Two unequal rooms joined by two doors

The hard box 0 < x < 19, 0 < y < 10 has a thin hard wall at x = 13, open for 0 < y < 1 and 5 < y < 10. Bound the lowest levels of the continuum −∇².

Bounds, including those on the lowest level's shift, are rounded outwards (lower ones down, upper ones up). Gaps, percentages and the shift come from the printed numbers.

Without the wall, the first levels are 461π²/36100 = 0.1260 and 761π²/36100 = 0.2081. With the doors shut, the first is 269π²/16900 = 0.1570961. At energy E, the mode sin qy with q = mπ/10 has κ = √(q² − E), and with unit value at the wall and zero at both ends, its slope drops there by D = κ(coth 13κ + coth 6κ).

Weinstein's method lowers the levels by relaxing ψ = 0 on the wall to the single condition ∫gψ dy = 0. Take g = 1 on (1.25, 4.75) and 6 on (4.75, 5), so that G = ∫g sin qy dy = [cos(5q/4) + 5 cos(19q/4) − 6 cos(5q)]/q. At E = 0.151:

m | κ | D | G | G²/D ≤
1 | 0.228701i | −1.299 | 4.190 | −13.51
2 | 0.49375 | 0.9901 | 2.815 | 8.01
3 | 0.8586 | 1.717 | −0.832 | 0.41
4 | 1.195 | 2.390 | −0.991 | 0.42
5 | 1.522 | 3.044 | 0.974 | 0.32
6 | 1.8445 | 3.689 | 0.444 | 0.06
7 | 2.1645 | 4.329 | −1.608 | 0.60
8 | 2.483 | 4.966 | −1.176 | 0.28
9 | 2.8006 | 5.601 | 0.822 | 0.13
10 | 3.1175 | 6.235 | 0.559 | 0.06

The later terms add at most 1.85, for a total of at most −1.37. A negative total means that the constraint removes the one level below E, so λ₁ ≥ 0.151. From above, let ψ solve −∇²ψ = Eψ in each room. Across the doors it is piecewise linear, with 0 at the ends and 0 at 0.5, 5 at 5.5 and 6 at 7.5. Its transform is F = [−10 sin(5q) + 19/2 sin(11q/2) + 29/10 sin(15q/2)]/q². At E = 0.153:

m | κ | D | F | F²D ≤
1 | 0.23303i | −2.028 | 14.526 | −427.9
2 | 0.4917 | 0.9861 | −14.782 | 215.5
3 | 0.8575 | 1.715 | 4.037 | 28.0
4 | 1.194 | 2.388 | 3.536 | 29.9
5 | 1.5213 | 3.043 | −2.161 | 14.3
6 | 1.844 | 3.688 | −1.347 | 6.7
7 | 2.164 | 4.328 | 0.752 | 2.5
8 | 2.4826 | 4.965 | 1.430 | 10.2
9 | 2.800 | 5.600 | −0.808 | 3.7
10 | 3.117 | 6.234 | −1.256 | 9.9

The later terms add at most 43.2, for a total of at most −64. This has the sign of ∫|∇ψ|² − Eψ², so λ₁ ≤ 0.153. With several functions of each kind the sums become matrices, whose negative eigenvalues count the levels. The first row below starts afresh, with a constant g on each piece of wall and a single hat function in each door, and later rows subdivide these, most finely near the wall's tips.

functions g, ψ | λ₁ | λ₂ | λ₃ | λ₄ | λ₁'s gap/shift | time
1, 2 | 0.1496 to 0.1537 | 0.265 to 0.300 | 0.3462 to 0.3499 | 0.4467 to 0.4481 | 80% | 0.1 s
6, 5 | 0.15184 to 0.15225 | 0.2836 to 0.2874 | 0.3477 to 0.3482 | 0.4475 to 0.4480 | 8.0% | 0.1 s
12, 12 | 0.151947 to 0.152027 | 0.2844 to 0.2853 | 0.3478 to 0.3480 | 0.4476 to 0.4477 | 1.6% | 0.2 s
22, 27 | 0.1519760 to 0.1519856 | 0.2847 to 0.2849 | 0.3478 to 0.3479 | 0.4476 to 0.4477 | 0.19% | 0.3 s

The shift of λ₁ from the shut room is 0.005110 to 0.005121, and the table divides by the first. That is 16% of what removing the wall would give, with 60% of it open.